Ground-state bootstrap of a triangle of quartic oscillators

On the whole of ℝ³, with ħ = 1, H = ½(p_x² + p_y² + p_z²) + V and
  V = 0.5(x² + y² + z²) + 0.5(x⁴ + y⁴ + z⁴) + 0.25[(x² − z²)² + (y² − z²)²] + (x − y)².
Bound the ground energy E₀ on both sides.

Bounds, including derived ones, are rounded outwards (lower ones down, upper ones up). Widths and growth factors come from the printed numbers, and keep two significant digits.

Expanded, V = 0.75x⁴ − 0.5x²z² + 0.75y⁴ − 0.5y²z² + z⁴ + 1.5x² − 2xy + 1.5y² + 0.5z². The ground state is invariant under z → −z, (x, y) → (−x, −y) and (x, y) → (y, x). The partial derivatives of V are
  V_x = 3x³ − xz² + 3x − 2y
  V_y = 3y³ − yz² − 2x + 3y
  V_z = −x²z − y²z + 4z³ + z
Stationarity, ⟨[H, O]⟩ = 0, gives
  O = xp_x: ⟨p_x²⟩ = 3⟨x⁴⟩ − ⟨x²z²⟩ + 3⟨x²⟩ − 2⟨xy⟩
  O = zp_z: ⟨p_z²⟩ = −⟨x²z²⟩ − ⟨y²z²⟩ + 4⟨z⁴⟩ + ⟨z²⟩
So E₀ = ⟨ε⟩, with ε = 2.25x⁴ − 1.5x²z² + 2.25y⁴ − 1.5y²z² + 3z⁴ + 3x² − 4xy + 3y² + z².

Every state has ⟨O†O⟩ ≥ 0, and the ground state also has ⟨O†[H, O]⟩ ≥ 0, as O cannot lower its energy. For O = ∂_x + W, with a polynomial W, these are ⟨P⟩ ≥ 0 and ⟨N⟩ ≥ 0, where
  P = xV_x + W² − W_x, N = ½V_xx − 2WV_x + 0.5|∇W|², and likewise in the other variables.

From below:
  O = ∂_x + 1.8x − 0.6y: P₁ = 3x⁴ − x²z² + 6.24x² − 4.16xy + 0.36y² − 1.8
  O = ∂_y − 0.6x + 1.8y: P₂ = 3y⁴ − y²z² + 0.36x² − 4.16xy + 6.24y² − 1.8
  O = ∂_z + 1.4z: P₃ = −x²z² − y²z² + 4z⁴ + 2.96z² − 1.4
  ε − 0.5P₁ − 0.5P₂ − 0.5P₃ = 0.75x⁴ − 0.5x²z² + 0.75y⁴ − 0.5y²z² + z⁴ − 0.3x² + 0.16xy − 0.3y² − 0.48z² + 2.5
This equals 2.23 + vᵀGv, where the positive pivots of G's Gaussian elimination show that it is a sum of squares:
  v = (z², y², xy, x², 1), G = [1, −0.25, 0, −0.25, −0.24; −0.25, 0.75, 0, −0.1, −0.15; 0, 0, 0.2, 0, 0.08; −0.25, −0.1, 0, 0.75, −0.15; −0.24, −0.15, 0.08, −0.15, 0.27], pivots ≈ 1.0, 0.69, 0.20, 0.65, 0.012
Hence E₀ ≥ 2.23.

From above:
  O = ∂_x + 2.6x + 0.1y: N₄ = −15.6x⁴ − 0.6x³y + 5.2x²z² + 0.2xyz² − 11.1x² + 9.8xy + 0.4y² − 0.5z² + 4.885
  O = ∂_y + 0.1x + 2.6y: N₅ = −0.6xy³ + 0.2xyz² − 15.6y⁴ + 5.2y²z² + 0.4x² + 9.8xy − 11.1y² − 0.5z² + 4.885
  O = ∂_z + 2.6z: N₆ = 5.2x²z² + 5.2y²z² − 20.8z⁴ − 0.5x² − 0.5y² + 0.8z² + 3.88
  −ε − 0.21N₄ − 0.21N₅ − 0.22N₆ = 1.026x⁴ + 0.126x³y − 0.736x²z² + 0.126xy³ − 0.084xyz² + 1.026y⁴ − 0.736y²z² + 1.576z⁴ − 0.643x² − 0.116xy − 0.643y² − 0.966z² − 2.9053
This equals −3.54 + vᵀGv:
  v = (z², y², xy, x², 1), G = [1.576, −0.368, −0.042, −0.368, −0.483; −0.368, 1.026, 0.063, −0.02, −0.3215; −0.042, 0.063, 0.04, 0.063, −0.058; −0.368, −0.02, 0.063, 1.026, −0.3215; −0.483, −0.3215, −0.058, −0.3215, 0.6347], pivots ≈ 1.6, 0.94, 0.036, 0.83, 0.027
Hence E₀ ≤ 3.54.

Give weight 1 to x, y and z and weight 2 to each momentum. Both conditions, for all O up to a total weight, and stationarity, for products of two such O, form a semidefinite program in the moments. Its least and greatest ⟨H⟩ bound E₀, and its duals are checked exactly. The width between the bounds is relative to the zero-point energy, E₀ − min V ≈ 2.70.

constraints | free moments | lower | upper | width | seconds
⟨V⟩ with position moments only | 9 | 0 | none | — | 0.04
weight 2, without ⟨O†[H, O]⟩ ≥ 0 | 9 | 2.31 | none | — | 0.05
weight 2 (13 operators) | 9 | 2.31 | 3.44 | 0.42 | 0.09
weight 3 (32 operators) | 22 | 2.6960 | 2.731 | 0.013 | 0.2
weight 4 (71 operators) | 43 | 2.698622 | 2.69903 | 1.5×10⁻⁴ | 0.5
weight 5 (140 operators) | 81 | 2.69863869 | 2.69863933 | 2.4×10⁻⁷ | 2

Trial states give E₀ ≤ 2.752 (Hartree product) and E₀ ≤ 2.69863877 (24 oscillator states a variable). The bootstrap's upper bound passes the first at weight 3.

With constraints left out at weight 4, each bound's distance from the opposite end of the best interval, [2.69863869, 2.69863877], grows by the factor in brackets:

restriction | lower | upper
no product of two momenta | 2.69853 (×6.5) | 2.69913 (×1.3)
⟨O†O⟩ only without momenta | 2.50 (×12000) | 2.758 (×150)
⟨O†O⟩ only to weight 3 | 2.6964 (×130) | 2.7070 (×21)
no O of weight 4 acts on x or y | 2.6974 (×74) | 2.717 (×47)
no O of weight 4 acts on z | 2.6969 (×100) | 2.719 (×52)

The same constraints bound other means. The further columns are uncertified.

mean of | certified at weight 4 | a loose optimum at weight 2, without ⟨O†[H, O]⟩ ≥ 0 | Hartree product state
x² | [0.24623, 0.24638] | 0.3067 | 0.23
z² | [0.27090, 0.27149] | 0.37 | 0.27
xy | [0.05425, 0.05437] | 0.095 | 0 within 10⁻⁴
y²z² | [0.06852, 0.06877] | 0.11 | 0.062
x⁴ | [0.17090, 0.17103] | 0.09407 | 0.15
p_x² | [1.07445, 1.07464] | 0.90 | 1.09

The loose optimum has ⟨x⁴⟩/⟨x²⟩² = 1.00, as if |x| took a single value, while the true ratio is in [2.815, 2.821]. The covariance of x and y is in [0.05425, 0.05437], so they are correlated. O = x + y − 0.06x³ − 0.03x²y − 0.03xy² + 0.03xz² − 0.06y³ + 0.03yz² has zero mean, ⟨O[H, O]⟩ ≤ 0.9135 and ⟨O²⟩ ≥ 0.5507, so E₁ − E₀ ≤ 1.659 (diagonalization gives 1.657).